An infinite flat honeycomb sheet of AlAs, with a cell of 7.6 bohr and model ions

The sheet has two axes of 7.6 bohr at 120°, and each cell holds Al at (1/3, 2/3, 0) and As at (2/3, 1/3, 0), given as two fractions of those axes and a height z in bohr. The atoms are clamped model ions, with Z = 3, r_c = 1.15 for Al, and Z = 5, r_c = 0.9 for As. They repel as point charges, and attract an electron by −Z[erf(2r/r_c + 2) + erf(2r/r_c − 2)]/2r. Electrons, N = 8 per cell, move in all of three-dimensional space with kinetic energy p²/2 and repulsion 1/r (atomic units). Bound the ground-state energy per cell, e, in the limit of large periodic supercells.

Bounds are rounded outwards (lower ones down, upper ones up). Gaps and percentages come from the printed numbers.

From below. Replace the repulsion by erf(r/s)/r with s = 1.7, which is smaller and has a positive Fourier transform. Its energy then lies above its tangent at any reference charge (Onsager). Neutralize each ion by Gaussian clouds ∝ exp(−r²/w²), with the charges Al 3 (w = 2.6); As 2.9 (w = 1.8) + 2.1 (w = 1.7). The electrons become independent, and a cloud of charge q adds q erf(r/√(w² + s²))/r to its ion's potential, which makes it short-ranged:

r | 0.5 | 1 | 2 | 3 | 5
Al | 0.75 | −0.015 | −0.52 | −0.17 | −0.014
As | 1.2 | −0.93 | −0.62 | −0.14 | −0.0039

The constants per cell are −N/(s√π) = −2.655 for the electrons' self-energy, −5.937 for the clouds', and 0.878 from the leftover repulsions Σqq′ erfc(d/√(w² + w′² + s²))/d between sites at distance d. They come from these pairs, at unrounded d:

pair | d | number per cell | energy
Al–As | 4.388 | 3 | 0.843
Al–Al | 7.600 | 3 | 0.028
As–As | 7.600 | 3 | 0.004
Al–As | 8.776 | 3 | 0.003
others | – | – | 4×10⁻⁵

Neumann walls can only lower the levels, so cut space at a centred slab of thickness 12. Outside it the potential exceeds −0.0037, so nothing there lies below the Fermi level, −0.109. Each screened ion's potential is negative from the walls on, so adding its mirror images lowers the potential inside and makes it periodic. Those bands are certified with 1563 cosine and plane waves, where a Schur complement for the others costs 0.0018, and on 100 k-points, where concavity in k costs 0.012. With both allowances they sum to at least −2.306, and the occupied ones, with all but the farthest waves' part of that complement, are:

band | parity | near k = 0 | sampled range | electrons | energy
1 | even in z | −0.558 | −0.558 to −0.521 | 2 | −1.069
2 | even in z | −0.160 | −0.314 to −0.160 | 2 | −0.555
3 | even in z | −0.160 | −0.244 to −0.160 | 2 | −0.403
4 | odd in z | −0.170 | −0.170 to −0.109 | 2 | −0.266
The energies total −2.293. Concavity, the farthest waves and rounding take off another 0.013.

From above. Take Bloch orbitals that vanish on the walls (1454 waves, periodic parts frozen around each of 25 k-points). Confining the electric field to the slab can only raise its energy (Thomson), which bounds the electrostatics by an Ewald sum over mirror images, whose cores only repel. The freezing damps exchange at separation r by no more than a factor 1 − (r/18)², and what lies beyond is negative and dropped.

trial state | kinetic | ions and Hartree ≤ | exchange ≤ | e ≤ | time
unpolarized | 2.941 | −8.875 | −2.045 | −7.97 | 11 s

The lower bound depends on the clouds as follows, each with its own s. The sums list the three constants in the order above, and gaps are relative to the trial state's exchange energy.

clouds | s | constants + bands | e ≥ | gap to −7.97, over 2.045 | time
points (w = 0) | 2.5 | −1.805 − 7.673 + 0.134 − 1.744 | −11.09 | 153% | 5 s
Al 3 (w = 2.6); As 5 (w = 1.7) | 1.7 | −2.655 − 6.044 + 0.851 − 2.175 | −10.03 | 101% | 5 s
Al 3 (w = 2.6); As 2.9 (w = 1.8) + 2.1 (w = 1.7) | 1.7 | −2.655 − 5.937 + 0.878 − 2.306 | −10.02 | 100% | 5 s

At fixed clouds, s trades two losses, measured here in the best trial state: the dropped repulsion erfc(r/s)/r, mirror images included, and the energy of the density's fluctuations about its mean.

s | dropped repulsion | fluctuations | constants + bands | e ≥
0.77 | 0.169 | 3.96 | −5.862 − 6.772 + 0.579 − 0.547 | −12.61
1.2 | 0.415 | 2.02 | −3.761 − 6.422 + 0.686 − 1.060 | −10.56
1.7 | 0.837 | 1.11 | −2.655 − 5.937 + 0.878 − 2.306 | −10.02
2.1 | 1.26 | 0.754 | −2.149 − 5.533 + 1.084 − 3.574 | −10.18
2.5 | 1.75 | 0.539 | −1.805 − 5.142 + 1.340 − 4.968 | −10.58

The walls can also be moved in. The spreads are the electrons' uncertified rms z.

slab | potential outside ≥ | e ≥ (Neumann) | spread | e ≤ (Dirichlet) | spread
7 | −0.16 | −10.20 | some at the floor | −7.73 | 1.27
10 | −0.018 | −10.04 | 1.48 | −7.95 | 1.44
12 | −0.0037 | −10.02 | 1.47 | −7.97 | 1.49

So −10.02 ≤ e ≤ −7.97, a gap of 0.256 per electron. Per cell it is 100% of the trial exchange energy and 26% of the upper bound's size. Narrowing the slab to 7 costs 0.18 below and 0.24 above, and there the proved floor outside, which is not sharp, limits the Fermi level. At s = 1.7 the two losses make up 40.8% and 54.1% of the gap, and the band sum's allowances 0.7%, which leaves 4.4% for the rest.